Is there a gap in a qutrit chain with the moves 02 ↔ 10 and 12 ↔ 22?

Each site of an infinite chain has the states |0⟩, |1⟩, |2⟩, and H = Σhᵢ, where hᵢ acts on 2 consecutive sites as P₁ + P₂ + P₃, with orthogonal projectors on
P₁: |02⟩ − 2|10⟩
P₂: |12⟩ + 2|22⟩
P₃: the span of |11⟩, |20⟩
Bound Δ, the infimum of the positive spectrum over all finite defects and domain walls between zero-energy states.

All bounds are rounded outwards (lower ones down, upper ones up). The percentage width comes from the printed bounds, as does the percentage after “at least”, which is rounded down.

The moves conserve the count N(1) + N(2). Up to period 3, the repeating pattern on which no term acts is 0.

Upper bounds. H maps a finite defect in such patterns only to other shapes and positions of it, and any positive level among these is at least Δ. A search of hundreds of defects for low levels gave these examples:
- …000 11 000…, …000 102 000…, …000 22 000… and …000 12 000… form a closed class, which stays in place. On it 5H = [[9,−2,0,0], [−2,10,−2,0], [0,−2,10,2], [0,0,2,6]]. Here the lowest level is 1.
- …000 21 000…, …000 101 000…, …000 202 000… and …000 1002 000… form a closed class, which stays in place. On it 5H = [[5,−2,−2,0], [−2,8,0,−2], [−2,0,12,−2], [0,−2,−2,10]]. Here the lowest level is at most 0.6699, a root of 25x³ − 125x² + 180x − 72.
- …000 1 000… and …000 2 000… form a closed class, which stays in place. On it 5H = [[4,−2], [−2,6]]. Here the lowest level is (5 − √5)/5 ≤ 0.5528.

On 3 sites, h₁+h₂ splits the strings on which it acts into connected classes:
002 010 (and 2 more with this spectrum): [[1,−2], [−2,4]]/5, eigenvalues 0, 1
011 (and 3 more with this spectrum): 1
012 022 102 110: [[1,2,0,0], [2,5,−2,0], [0,−2,5,−2], [0,0,−2,9]]/5, characteristic polynomial 125x⁴ − 500x³ + 610x² − 220x + 1, eigenvalues 0.00460, 0.641, 1.36, 2.00
020 100 (and 1 more with this spectrum): [[6,−2], [−2,4]]/5, characteristic polynomial 5x² − 10x + 4, eigenvalues (5 − √5)/5, (5 + √5)/5
111: 2
112 122 212 222: [[6,2,0,0], [2,5,0,2], [0,0,1,2], [0,2,2,8]]/5, characteristic polynomial 125x⁴ − 500x³ + 625x² − 250x + 16, eigenvalues 0.0784, 0.612, 1.39, 1.92
120 220: [[6,2], [2,9]]/5, eigenvalues 1, 2

Lower bounds. Let εₘ be the least nonzero level of m consecutive terms with open ends. Terms more than 1 apart commute, so their products are ≥ 0, and ‖h‖ ≤ 1. Squaring the block and adding its translates, as Knabe did, then gives Δ ≥ (mεₘ − 1)/(m − 1), which no length below makes positive. More flexibly, a semidefinite program makes Σᵢⱼhᵢhⱼ/(m − |i − j|) − γΣhᵢ/m + Y⊗1 − 1⊗Y ≥ 0 on the block, where Y acts on the excited states of m − 1 terms, within each class of strings that they connect. Over all translates Y cancels and only distant products are missing, so H² ≥ γH and Δ ≥ γ.
m | largest matrix | εₘ ≥ | in the class of | unknowns in Y | γ | seconds
2 | 4 | 0.00460 | 012 | 4 | fails (≈ −0.81) | 0.02
3 | 8 | 0.00460 | 0012 | 37 | 0.0481 | 0.08
4 | 16 | 0.00460 | 00012 | 191 | 0.261 | 0.2
5 | 32 | 0.00460 | 000012 | 897 | 0.379 | 0.7
6 | 64 | 0.00460 | 0000012 | 4265 | 0.439 | 15
7 | 128 | 0.00460 | 00000012 | – | not run | 0.5
8 | 256 | 0.00460 | 000000012 | – | not run | 1

What mattered at m = 5. Each version of that inequality is limited by a worst block state (uncertified), whose products at distance 0, 1, … add up to about the best γ, in units of its energy. With Y = 0 it has ≈0, ≈0, 25, 50, 25% of its energy on successive terms (averaged over degenerate states), whereas Y forces equal shares.
version | % of its energy in the leading parts of h | products by distance | γ
Y = 0 | P₁: 59, P₃: 39, P₂: 2 | 1.000, −1.244, ≈0, ≈0, ≈0 | none
no products beyond distance 1 | P₂: 90, P₃: 10 | 1.0000, −0.9650 | 0.0350
full | P₂: 95, P₃: 5 | 1.000, −0.917, 0.137, 0.102, 0.056 | 0.379

So 0.439 ≤ Δ ≤ 0.5528, a width of 21% of the upper bound. The level ε₈ ≤ 0.00461, with ≈0, ≈0, ≈0, ≈0, ≈0, 25, 50, 25% of its energy on successive terms (averaged over its degenerate states), lies at least 98% below Δ: the ends put it inside the bulk gap.